A Robin wall in a linear-plus-quadratic potential

A particle on x > 0, with ψ′(0) = ψ(0), has H = −d²/dx² + V with V = x²/2 − 2x (ħ²/2m = 1). Enclose its lowest energy E₀.

Bounds are rounded outwards (lower ones down, upper ones up). Gaps and percentages come from the rounded numbers as printed.

The energy is ∫(ψ′² + Vψ²) + ψ(0)². Completing the square with any W gives ∫((ψ′ + Wψ)² + Uψ²), with U = V + W′ − W², plus a boundary term. The boundary term is (W(0) + 1)ψ(0)², so W(0) = −1 gives E₀ ≥ inf U.

With W = ax − 1, inf U is largest near a = 0.545. For W = x/2 − 1, U = x²/2 − 2x + 1/2 − (x²/4 − x + 1), and
  U + 3/2 = x²/4 − x + 1 = (1/4)(x − 2)² ≥ 0
so E₀ ≥ −3/2 = −1.5.

Upper bound. In this form of the energy a trial state needs no condition at 0. Take ψ = (1 + 10x/3)φ with φ = e^(−2x/3), so that ψ′/φ = 8/3 − 20x/9. Averaging over the normalized φ², ⟨xⁿ⁺¹⟩/⟨xⁿ⟩ = 3(n + 1)/4, so ⟨x⟩ = 3/4, ⟨x²⟩ = 9/8, ⟨x³⟩ = 81/32 and ⟨x⁴⟩ = 243/32. Then
  norm = ⟨100x²/9 + 20x/3 + 1⟩ = 25/2 + 5 + 1 = 37/2
  kinetic = ⟨400x²/81 − 320x/27 + 64/9⟩ = 50/9 − 80/9 + 64/9 = 34/9
  potential = ⟨50x⁴/9 − 170x³/9 − 77x²/6 − 2x⟩ = 675/16 − 765/16 − 231/16 − 3/2 = −345/16
Also ψ(0)²/∫φ² = 4/3, so E₀ ≤ (34/9 − 345/16 + 4/3)/(37/2) = −2369/2664 < −0.889.

Take ψ = (1 + x/2 + 15x²/2)φ with φ = e^(−5x/4), so that ψ′/φ = −75x²/8 + 115x/8 − 3/4. Averaging over the normalized φ², ⟨xⁿ⁺¹⟩/⟨xⁿ⟩ = 2(n + 1)/5, so ⟨x⟩ = 2/5, ⟨x²⟩ = 8/25, ⟨x³⟩ = 48/125, ⟨x⁴⟩ = 384/625, ⟨x⁵⟩ = 768/625 and ⟨x⁶⟩ = 9216/3125. Then
  norm = ⟨225x⁴/4 + 15x³/2 + 61x²/4 + x + 1⟩ = 864/25 + 72/25 + 122/25 + 2/5 + 1 = 1093/25
  kinetic = ⟨5625x⁴/64 − 8625x³/32 + 14125x²/64 − 345x/16 + 9/16⟩ = 54 − 207/2 + 565/8 − 69/8 + 9/16 = 209/16
  potential = ⟨225x⁶/8 − 435x⁵/4 − 59x⁴/8 − 30x³ − 3x²/2 − 2x⟩ = 10368/125 − 16704/125 − 2832/625 − 288/25 − 12/25 − 4/5 = −42512/625
Also ψ(0)²/∫φ² = 5/2, so E₀ ≤ (209/16 − 42512/625 + 5/2)/(1093/25) < −1.199.

So −1.500 ≤ E₀ ≤ −1.199, a gap of 43% of the zero-point energy (0.693). Numerically (uncertified) E₀ ≈ −1.3070. On the same scale the lower bound misses it by 28%, and the upper bounds −0.889 and −1.199 by 60% and 16%.